Stretching zero-point energy of (difluoromethyl)silane

Consider the 7 bonds of (difluoromethyl)silane (SMILES FC(F)[SiH3]), leaving out all other motion: 1 and 2 are C–F (1.369 Å, a = 2.06 Å⁻¹); 3 is C–Si (1.927 Å, a = 1.49 Å⁻¹); 4 is C–H (1.107 Å, a = 1.98 Å⁻¹); 5 and 6 are Si–H (1.489 Å, a = 1.46 Å⁻¹); 7 is Si–H (1.487 Å, a = 1.45 Å⁻¹). With Δrᵢ a bond's extension and aᵢ its Morse parameter, let xᵢ = aᵢΔrᵢ ∈ ℝ, pᵢ = −i∂/∂xᵢ and yᵢ = 1 − exp(−xᵢ). Wilson's kinetic matrix and B3LYP/def2-SVP force constants, rounded and without couplings under 0.4%, give symmetric matrices g and f. In cm⁻¹, H = p·gp + y·fy, with

p·gp = 9.73(p₁² + p₂²) + 4.46p₃² + 71.1p₄² + 36.9(p₅² + p₆²) + 36.4p₇² − 3.7p₁p₂ − 2.9(p₁p₃ + p₂p₃) − 3.4(p₁p₄ + p₂p₄) − 3.5p₃p₄ − 0.84(p₃p₅ + p₃p₆) − 0.81p₃p₇ − 0.88p₅p₆ − 0.9(p₅p₇ + p₆p₇),
y·fy = 34100(y₁² + y₂²) + 29400y₃² + 32500y₄² + 34200(y₅² + y₆²) + 35100y₇² + 9100y₁y₂ + 4300(y₁y₃ + y₂y₃) + 2800(y₁y₄ + y₂y₄) + 490(y₁y₅ + y₂y₆) + 290(y₁y₆ + y₂y₅) + 460(y₁y₇ + y₂y₇) + 900y₃y₄ + 360(y₃y₅ + y₃y₆) + 330y₃y₇ + 570y₅y₆ + 530(y₅y₇ + y₆y₇).

Bound its lowest eigenvalue E. All claims are about this model, not about experiment.

Bounds, including any figure marked "at least", are rounded outwards (lower ones down, upper ones up); within lower bounds, ε and d·η/2 are rounded up, and the bonds' energies down. The percentages below come from the printed numbers.

Uncoupled, each bond would be a Morse oscillator with energy √(gᵢᵢfᵢᵢ) − gᵢᵢ/4, in all 2·573.582 + 360.995 + 1502.340 + 2·1114.154 + 1121.227 = 6360.034. Since |2gᵢⱼpᵢpⱼ| ≤ ε(gᵢᵢpᵢ² + gⱼⱼpⱼ²) for ε = |gᵢⱼ|/√(gᵢᵢgⱼⱼ), and likewise for f, paying for the cross terms leaves the shares (0.523, 0.523, 0.361, 0.771, 0.942, 0.942, 0.942) of the gᵢᵢ and (0.735, 0.735, 0.831, 0.899, 0.964, 0.964, 0.964) of the fᵢᵢ. So E ≥ 2·355.85 + 197.93 + 1251.85 + 2·1061.81 + 1068.55 = 5353.65, and with one quantum in bond 3 the next level is at least 5747.09.

Completing a square with any vector field F(x) gives p·gp ≥ div F − F·g⁻¹F. Take F = N(y − η) for a matrix N with diagonal d, so that div F = Σdᵢ(1 − yᵢ), and put η = f⁻¹d/2. What remains is a quadratic form, and

E ≥ tr N − d·η/2 whenever f − Nᵀg⁻¹N ⪰ 0.

For N = diag(470.2, 470.2, 212.1, 1425.1, 1107.7, 1107.7, 1115) that matrix has the pivots 8270, 7690, 15000, 988, 710, 543, 10.5, and E ≥ 5908 − 44.12. The choice N = √(gf) makes the matrix vanish. Its trace is half the sum of the harmonic frequencies 660.2, 1111.4, 1169.9, 2239.7, 2250.7, 2263.2, 3036.2, which before their rounding is at least 6365.64. It has d = (562.15, 562.15, 346.41, 1518.35, 1123.21, 1123.21, 1130.17) and η = (0.00595, 0.00595, 0.00439, 0.0228, 0.0161, 0.0161, 0.0158), whose unrounded values give d·η/2 ≤ 48.37.

From above, take the product of exp(−bᵢ(1 − mᵢ)xᵢ + bᵢyᵢ), with b = (59.2, 59.2, 81.19, 21.38, 30.44, 30.44, 31.05) and means ⟨y⟩ = m = (0.00611, 0.00611, 0.00463, 0.0228, 0.0161, 0.0161, 0.0158). Its energy is 3156.77 (kinetic) + 3157.16 (variances) + 48.76 (m·fm). Ritz's method multiplies it by polynomials in y. Each distance below is to the best opposite bound, 6317.27 or 6317.43, relative to the anharmonic correction 48.37.

method | bound | distance | time
N diagonal | ≥ 5863.88 | 938% | 30 ms
N on bonds that meet (31 entries) | ≥ 6311.8 | 12% | 50 ms
N full (49 entries) | ≥ 6317.27 | 0.33% | 20 ms
degree 0 (1 function) | ≤ 6362.7 | 94% | 50 ms
degree 2 (36 functions) | ≤ 6319.9 | 5.4% | 60 ms
degree 4 (330 functions) | ≤ 6317.58 | 0.64% | 80 ms
degree 6 (1716 functions) | ≤ 6317.44 | 0.35% | 100 ms
degree 8 (6435 functions) | ≤ 6317.43 | 0.33% | 300 ms

Temple's inequality cannot start, since 5747.09 is 570 below the trial energy. So 6317.27 ≤ E ≤ 6317.43 for (difluoromethyl)silane, and the uncoupled value is too high by at least 42.

Forcing some entries of N to zero, and maximizing its trace again, shows what the 5 kinds of pair with the largest |NᵢⱼNⱼᵢ| are worth; the loss is the fall in the lower bound. Couplings are relative to the geometric mean of the diagonal, and the correlation of the y's is the Ritz state's.

pairs | bonds | in g | in f | correlation | loss
(1,3) (2,3) | C–F, C–Si | −0.220 | 0.068 | −0.142 | 120
(1,2) | C–F, C–F | −0.190 | 0.133 | −0.161 | 41
(3,4) | C–Si, C–H | −0.098 | 0.015 | −0.042 | 61
(1,4) (2,4) | C–F, C–H | −0.065 | 0.042 | −0.045 | 36
(3,7) | C–Si, Si–H | −0.032 | 0.005 | −0.015 | 7.1

For other masses, recalculate the full N, and the Ritz value at degree 8 with b and m adapted to the new g. A deuteron on bond 4 makes g₄₄ = 38.34 and 5917.27 ≤ E ≤ 5917.44. A deuteron on bond 5 makes g₅₅ = 19.09 and 6006.04 ≤ E ≤ 6006.20. A deuteron on bond 7 makes g₇₇ = 18.83 and 6004.01 ≤ E ≤ 6004.16. In this model deuterium therefore prefers bond 4 (C–H), by at least 86 cm⁻¹.

Gaps and ratios use the printed bounds unless stated. Intermediate decimals and uncertified values are each rounded from full precision. The final lower bound is that of the full N, kept to eight decimals.